Bounds on the magnetization curve of the mixed-spin (1, 1/2) Heisenberg antiferromagnet on a 1/8-depleted simple cubic lattice, J = (1/2, 1)

Spins 1 (A sites) and 1/2 (B and C sites) sit on an infinite simple cubic lattice with 1/8 of its sites removed. Its 3D cell has seven sites (A1 to A3, B, C1 to C3), and C1(0,1,0) is C1 shifted by (0,1,0) cells. Each cell's 18 bonds form two symmetry classes:
class 1, J₁ = 1/2: A1–C1, A1–C1(0,1,0), A1–C2, A1–C2(1,0,0), A2–C2, A2–C2(0,0,1), A2–C3, A2–C3(0,1,0), A3–C1, A3–C1(0,0,1), A3–C3, A3–C3(1,0,0) (making a connected net)
class 2, J₂ = 1: A1–B, A1–B(0,0,−1), A2–B, A2–B(−1,0,0), A3–B, A3–B(0,−1,0) (making a connected net)
H = Σ J Sᵢ·Sⱼ − h Σ Sᶻᵢ counts each bond once, with ħ = 1. Bound the ground-state energy per site e at every h ≥ 0, and the field h* at which all spins become polarized.

Decimal bounds and ranges are rounded outwards (lower ends down, upper ends up). Gaps and the trial energy's size come from the rounded bounds.

Let c₁, c₂ be the mean of ⟨S·S⟩ over each class, and m that of ⟨Sᶻ⟩, which by site letter is m = (3/7)m(A) + (1/7)m(B) + (3/7)m(C). Then e = (6/7)c₁ + (6/7)c₂ − hm. A piece with total spin T has Tᶻ ≤ T, so any rising line under its levels, plotted against T, is an operator inequality in Tᶻ. Averaged over the piece's symmetry copies, it holds for these means in any state. S₁, S₂, … are a piece's spins as listed, and a sum of spins shares its letter with its quantum number.

The bond C1–A1 has levels −1, 1/2 at T = 1/2, 3/2, so c₁ ≥ max[−1, (3/2)m(A) + (3/2)m(C) − 7/4].
The bond B–A1 likewise gives c₂ ≥ max[−1, (3/2)m(A) + (3/2)m(B) − 7/4].
(a) On the six-arm star {B, A1, A2, A3, A1(0,0,1), A2(1,0,0), A3(0,1,0)}, K = S₂+…+S₇ and T = S₁+K give S₁·K = (1/2)T(T+1) − (1/2)K(K+1) − 3/8. Its lowest level for each T is −1, −3/2, −2, −5/2, −3, −7/2, 3 at T = 1/2, 3/2, 5/2, 7/2, 9/2, 11/2, 13/2, and Tᶻ averages to 6m(A) + m(B). So
  6c₂ ≥ max[−7/2, 39m(A) + (13/2)m(B) − 157/4].
(b) On the four-arm star {C1, A1, A3, A1(0,−1,0), A3(0,0,−1)}, K = S₂+S₃+S₄+S₅ and T = S₁+K give S₁·K = (1/2)T(T+1) − (1/2)K(K+1) − 3/8. Its lowest level for each T is −1, −3/2, −2, −5/2, 2 at T = 1/2, 3/2, 5/2, 7/2, 9/2, and Tᶻ averages to 4m(A) + m(C). So
  4c₁ ≥ max[−5/2, 18m(A) + (9/2)m(C) − 73/4].
(c) On the four-arm star {A1, B, C1, C2, C1(0,1,0)}, K = S₂+S₃+S₄+S₅ and T = S₁+K give S₁·K = (1/2)T(T+1) − (1/2)K(K+1) − 1. Its lowest level for each T is −2, −3, −1, 2 at T = 0, 1, 2, 3, and Tᶻ averages to m(A) + m(B) + 3m(C). So
  3c₁ + c₂ ≥ max[−3, 2m(A) + 2m(B) + 6m(C) − 5, 3m(A) + 3m(B) + 9m(C) − 7].

Minimizing e under these, with c₁ ≤ 1/2, c₂ ≤ 1/2, |m(A)| ≤ 1, |m(B)| ≤ 1/2 and |m(C)| ≤ 1/2, gives a broken line:
h | optimal c₁, c₂ | optimal m(A), m(B), m(C) | e ≥
0 to 36/11 | −5/8, −7/12 | 253/432, 83/432, 71/432 | −29/28 − (1055/3024)h
36/11 to 18/5 | −5/36, −7/12 | 2/3, 1/9, 11/27 | −13/21 − (10/21)h
18/5 to 9/2 | 5/36, −7/12 | 41/54, 1/54, 1/2 | −8/21 − (205/378)h
9/2 to 42/5 | 5/12, −7/12 | 17/18, −1/6, 1/2 | −1/7 − (25/42)h
above 42/5 | 1/2, 1/2 | 1, 1/2, 1/2 | 6/7 − (5/7)h
As e is concave in h, and its slope is at least −5/7, only the corners need proof, each by a positive combination of the inequalities:
  h = 0: e = (6/7)c₂ + (6/7)c₁ ≥ −1/2 − 15/28 = −29/28
  h = 36/11: e = (24/77)(2c₁ − 3m(A) − 3m(C)) + (8/77)(2c₂ − 3m(A) − 3m(B)) + (4/7)c₂ + (6/77)(3c₁ + c₂ − 2m(A) − 2m(B) − 6m(C)) ≥ −12/11 − 4/11 − 1/3 − 30/77 = −503/231
  h = 18/5: e = (12/35)(2c₁ − 3m(A) − 3m(C)) + (4/35)(2c₂ − 3m(A) − 3m(B)) + (4/7)c₂ + (2/35)(3c₁ + c₂ − 3m(A) − 3m(B) − 9m(C)) ≥ −6/5 − 2/5 − 1/3 − 2/5 = −7/3
  h = 9/2: e = (9/14)(−m(C)) + (3/7)(2c₁ − 3m(A) − 3m(C)) + (3/14)(2c₂ − 3m(A) − 3m(B)) + (3/7)c₂ ≥ −9/28 − 3/2 − 3/4 − 1/4 = −79/28
  h = 42/5: e = (81/35)(−m(C)) + (3/7)(2c₁ − 3m(A) − 3m(C)) + (57/175)(2c₂ − 3m(A) − 3m(B)) + (3/175)(12c₂ − 78m(A) − 13m(B)) ≥ −81/70 − 3/2 − 57/50 − 471/350 = −36/7

Trial states give upper bounds. In the cone state the spins have azimuth 0° at A1, 0° at A2, 0° at A3, 180° at B, 180° at C1, 180° at C2, 180° at C3 in every cell, and one polar angle θ. So e ≤ −(6/7) sin²θ + (6/7) cos²θ − (5/7)h cos θ, which is least at cos θ = (5/24)h, up to 1.
State 1 has A1, A2 and A3 down and the rest up: c₁ = −1/2, c₂ = −1/2 and m = −1/7, so e ≤ −6/7 + (1/7)h.
State 2 has B, C1, C2 and C3 down and the rest up: c₁ = −1/2, c₂ = −1/2 and m = 1/7, so e ≤ −6/7 − (1/7)h.
State 3 has B down and the rest up: c₁ = 1/2, c₂ = −1/2 and m = 4/7, so e ≤ −(4/7)h.
State 4 has all spins up: c₁ = 1/2, c₂ = 1/2 and m = 5/7, so e ≤ 6/7 − (5/7)h.

The pieces are added one at a time below. Gaps are relative to 0.857, the size of the trial energy at h = 0. The last column is what the inequalities allow once e is at most the trial energy, before that is rounded.
h | e ≥ from bonds | with (a) | with (b) | with (c) | e ≤ | gap | m over its saturated value
0 | −1.715 | −1.358 | −1.036 | −1.036 | −0.857 (state 1) | 21% | ≤ 0.57
2 | −2.286 | −1.929 | −1.822 | −1.734 | −1.154 (cone) | 68% | 0.08 to 0.88
4 | −2.858 | −2.620 | −2.620 | −2.551 | −2.285 (state 3) | 31% | 0.43 to 0.91
6 | −3.858 | −3.715 | −3.715 | −3.715 | −3.428 (state 4) | 33% | 0.64 to 1.00
8 | −5.000 | −4.905 | −4.905 | −4.905 | −4.857 (state 4) | 5.6% | 0.81 to 1.00

Above h = 42/5 the lower bound equals the polarized state's energy, so h* ≤ 42/5. The cone is lower than that state up to h = 24/5. Small tilts εu, with u = −2, −2, −2, 9, 1, 1, 1 on A1, A2, A3, B, C1, C2, C3, do better. As Σ(uᵢ − uⱼ)² is 108 and 726 by class, they change a cell's energy by ε²/2 times hΣSᵢuᵢ² − ΣJSᵢSⱼ(uᵢ − uⱼ)² = 54h − 390, which is negative for h < 65/9. So 7.222 ≤ h* ≤ 8.400.